Sharing the kinetic energy among the terms of a Coulomb-plus-logarithmic potential for strangeonium

In the continuum in three dimensions, H = −2∇² + V(r), in GeV and GeV⁻¹, for two quarks of mass 0.5, with V(r) = −0.1/r + 0.6 ln r. Bound the lowest level E for ℓ = 0, ℓ = 1 and ℓ = 3 by splitting H into two one-term problems. Errors, in brackets, are relative to the kinetic energy.

Bounds are rounded outwards (lower ones down, upper ones up), and the scaled levels ε are rounded down. Errors come from the printed numbers.

Give each term a share x of T = −2∇². The lowest level of a sum is at least the sum of the lowest levels, which by scaling are 0.005ε/x for −0.1/r and 0.6[ε − ½ ln(0.3/x)] for 0.6 ln r. Each ε is the level for coefficients of unit size. It depends on λ, where the centrifugal term is (λ² − ¼)/r². For −1/r, ε = −1/(1 + 2λ)². Validated node counts bound ε from below in the other cases. The best shares make ⟨T⟩ equal in the pieces' own ground states. Next, λ²/r² can have its own shares y, so that a piece's kinetic part is proportional to x(−d²/dr² − 1/(4r²)) + yλ²/r², and its own λ is λ√(y/x). The best y make the pieces agree on ⟨1/r²⟩ too. Moments are uncertified, as is a piece's slack, which is its energy in the true state minus its lowest level. Errors are measured from the middle of the true level's interval.

For ℓ = 0, λ = 0.5, and the true level has 0.9493484 < E < 0.9493485, ⟨T⟩ ≈ 0.320 and ⟨1/r²⟩ ≈ 0.263. With ε = −0.25 and 1.04433, equal shares give −0.0025 + 0.7798, or E ≥ 0.777 (54%), and ⟨T⟩ ≈ 0.00500 and 0.600. Shares 0.0625 and 0.9375 give −0.020000 + 0.968428, or E ≥ 0.94842 (0.29%), with ⟨T⟩ ≈ 0.320 and 0.320, and ⟨1/r²⟩ ≈ 0.320 and 0.260. With both kinds of share:
term | x | y | own λ | ε | level | ⟨1/r²⟩ | share of slack
−0.1/r | 0.043 | 0.0879 | 0.71488 | −0.169386 | −0.019696 | 0.264 | 94%
0.6 ln r | 0.957 | 0.9121 | 0.48813 | 1.03463 | 0.968784 | 0.264 | 6%
This sums to E ≥ 0.94908 (0.084%), so y removes 71% of the error. The radial function exp(−½(r/b)²) has ⟨H⟩ ≈ 3/b² − 0.112838/b + 0.010947 + 0.6 ln b. At b = 3.07 that is 0.3183 − 0.0368 + 0.6840, so E ≤ 0.966 (5.2%). The radial function exp(−½(r/b)^1.4) has ⟨H⟩ ≈ 1.432263/b² − 0.0828828/b + 0.21900847 + 0.6 ln b. At b = 2.12 that is 0.3186772 − 0.0390957 + 0.6698581, so E ≤ 0.949440 (0.029%).

For ℓ = 1, λ = 1.5, and the true level has 1.3266155 < E < 1.3266156, ⟨T⟩ ≈ 0.310 and ⟨1/r²⟩ ≈ 0.0466. With ε = −0.0625 and 1.64114, equal shares give −0.0006 + 1.1379, or E ≥ 1.137 (61%), and ⟨T⟩ ≈ 0.00125 and 0.600. Shares 0.0318 and 0.9682 give −0.009827 + 1.336181, or E ≥ 1.32635 (0.086%), with ⟨T⟩ ≈ 0.309 and 0.310, and ⟨1/r²⟩ ≈ 0.0515 and 0.0465. With both kinds of share:
term | x | y | own λ | ε | level | ⟨1/r²⟩
−0.1/r | 0.018 | 0.0377 | 2.1708 | −0.0350468 | −0.0097352 | 0.0466
0.6 ln r | 0.982 | 0.9623 | 1.4849 | 1.6343 | 1.3363227 | 0.0467
This sums to E ≥ 1.326587 (0.0092%), so y removes 89% of the error. The radial function r exp(−½(r/b)^1.4) has ⟨H⟩ ≈ 1.9606056/b² − 0.0489105/b + 0.482778 + 0.6 ln b. At b = 2.52 that is 0.3087373 − 0.0194089 + 1.0373333, so E ≤ 1.326662 (0.015%).

For ℓ = 3, λ = 3.5, and the true level has 1.72202437 < E < 1.72202438, ⟨T⟩ ≈ 0.305 and ⟨1/r²⟩ ≈ 0.0103. With ε = −0.015625 and 2.28414, equal shares give −0.0002 + 1.5237, or E ≥ 1.523 (65%), and ⟨T⟩ ≈ 0.000313 and 0.600. Shares 0.016 and 0.984 give −0.0048828 + 1.7268370, or E ≥ 1.721954 (0.023%), with ⟨T⟩ ≈ 0.305 and 0.305, and ⟨1/r²⟩ ≈ 0.0109 and 0.0103. With both kinds of share:
term | x | y | own λ | ε | level | ⟨1/r²⟩
−0.1/r | 0.0086 | 0.0174 | 4.9784 | −0.00832964 | −0.00484281 | 0.0103
0.6 ln r | 0.9914 | 0.9826 | 3.4844 | 2.28043 | 1.72685868 | 0.0103
This sums to E ≥ 1.7220158 (0.0028%), so y removes 88% of the error. The radial function r³ exp(−½(r/b)^1.4) has ⟨H⟩ ≈ 2.78466/b² − 0.0293065/b + 0.7632698 + 0.6 ln b. At b = 3.02 that is 0.3053221 − 0.0097041 + 1.4264239, so E ≤ 1.722042 (0.0058%).